Slowest relaxation of a stirred mixture of 3 species

N particles react by
2A ⇌ A + C, k = 1 forward, 1 back
2A ⇌ 2B, k = 18 forward, 2 back
2A ⇌ B + C, k = 6 forward, 2 back
A + B ⇌ A + C, k = 2 forward, 6 back
A + C ⇌ 2B, k = 9 forward, 1 back
2B ⇌ 2C, k = 3 forward, 27 back
at rates k·nn′/N, or k·n(n − 1)/N for like reactants. Bound the master equation's least nonzero decay rate Δ, over all compositions, as N → ∞.

All bounds are rounded outwards (lower ones down, upper ones up). The percentage width comes from the printed bounds.

Write dp/dt = −Hp/N. Detailed balance holds at A:B:C = 1:3:1, so H is similar to a sum of positive terms hᵢⱼ, one for each pair of particles. Two particles: H = [[50,0,−1,−4,−2,0], [0,2,−6,0,0,0], [−2,−2,16,−2,0,0], [−36,0,−9,12,0,−54], [−12,0,0,0,2,0], [0,0,0,−6,0,54]] on AA,AB,AC,BB,BC,CC. So a pair term has norm at most 62.453.

Upper bounds. The fractions obey a′ = −49a² − 8ac + 5b² + 4bc, b′ = 42a² − 2ab + 24ac − 12b² − 2bc + 54c², c′ = 7a² + 2ab − 16ac + 7b² − 2bc − 54c². Near an equilibrium, linear observables are eigenfunctions up to an error of order 1/√N, so each nonzero eigenvalue x of the linearized dynamics is at least Δ. Its matrix is minus the Jacobian. For example, by composition A:B:C,
1:3:1 has [[106,−34,−4], [−102,76,−126], [−4,−42,130]]/5, x(5x² − 312x + 4588) = 0, so Δ ≤ (156 − 2√349)/5 ≤ 23.728.

Lower bounds. H² sums products of pair terms that coincide (≥ 0), share one particle (T) or are disjoint (R ≥ 0). If T + tR ≥ κH for n particles and some fixed t, averaging over the n-subsets of N particles gives T + tR(n − 3)/(N − 3) ≥ κH(N − 2)/(n − 2). For large N the left side is at most H², so Δ ≥ κ/(n − 2). For n = 3, κ is the least generalized eigenvalue away from the zero mode. On the class of connected states on which H acts:
AAA,AAB,AAC,ABB,ABC,ACC,BBB,BBC,BCC,CCC: H = [[150,0,−2,−4,−2,0,0,0,0,0], [0,54,−12,0,−1,0,−12,−4,0,0], [−6,−4,82,−2,0,−2,0,−4,−4,0], [−108,0,−18,16,−6,−54,0,0,0,0], [−36,−2,0,−4,20,−12,−6,0,0,0], [0,0,−2,−6,−2,86,0,−2,0,0], [0,−36,0,0,−9,0,36,0,−54,0], [0,−12,−36,0,0,−18,0,16,0,−162], [0,0,−12,0,0,0,−18,0,58,0], [0,0,0,0,0,0,0,−6,0,162]], T = [[15006,8,−332,−406,−212,28,12,8,8,0], [72,744,−1272,12,64,108,−336,−24,480,648], [−996,−424,3770,−112,26,−204,120,−126,−352,0], [−10962,36,−1008,410,144,−1836,0,180,72,0], [−3816,128,156,96,244,−840,−168,12,216,0], [84,36,−204,−204,−140,3968,12,−148,0,0], [324,−1008,1080,0,−252,108,864,0,−1512,0], [216,−72,−1134,180,18,−1332,0,770,0,−18144], [72,480,−1056,24,108,0,−504,0,1088,0], [0,72,0,0,0,0,0,−672,0,17496]], κ = −11.53
That proves nothing.

Lower bounds on Δ as n grows. Knabe's version uses only the n-particle gap ε and the pair term's norm, and the other columns are κ/(n − 2):
n | largest matrix | gap ε of H ≥ | Knabe (ε − 62.453)/(n − 2) | t = 0 | t = 1 | t = 100 | seconds
3 | 10 | 7.697 | none | fails (≈ −12) | fails (≈ −12) | fails (≈ −12) | 0.01
4 | 15 | 16.89 | none | fails (≈ −2.5) | fails (≈ −0.82) | 21.2 | 0.02
5 | 21 | 28.76 | none | 0.218 | 3.97 | 23.22 | 0.03
7 | 36 | 61.87 | none | 2.38 | 9.24 | 23.56 | 0.03
10 | 66 | 134.1 | 8.95 | 3.74 | 14.9 | 23.643 | 0.04
15 | 136 | 307.9 | 18.8 | 4.67 | 19.9 | 23.680 | 0.09
25 | 351 | 548.3 | 21.1 | 5.36 | 21.6 | 23.702 | 0.6

So 23.702 ≤ Δ ≤ 23.728, a width of 0.11% of the upper bound. A worst state (uncertified) at n = 25, t = 100 has mean composition 22:58:20%, against 20:60:20% for the best equilibrium above.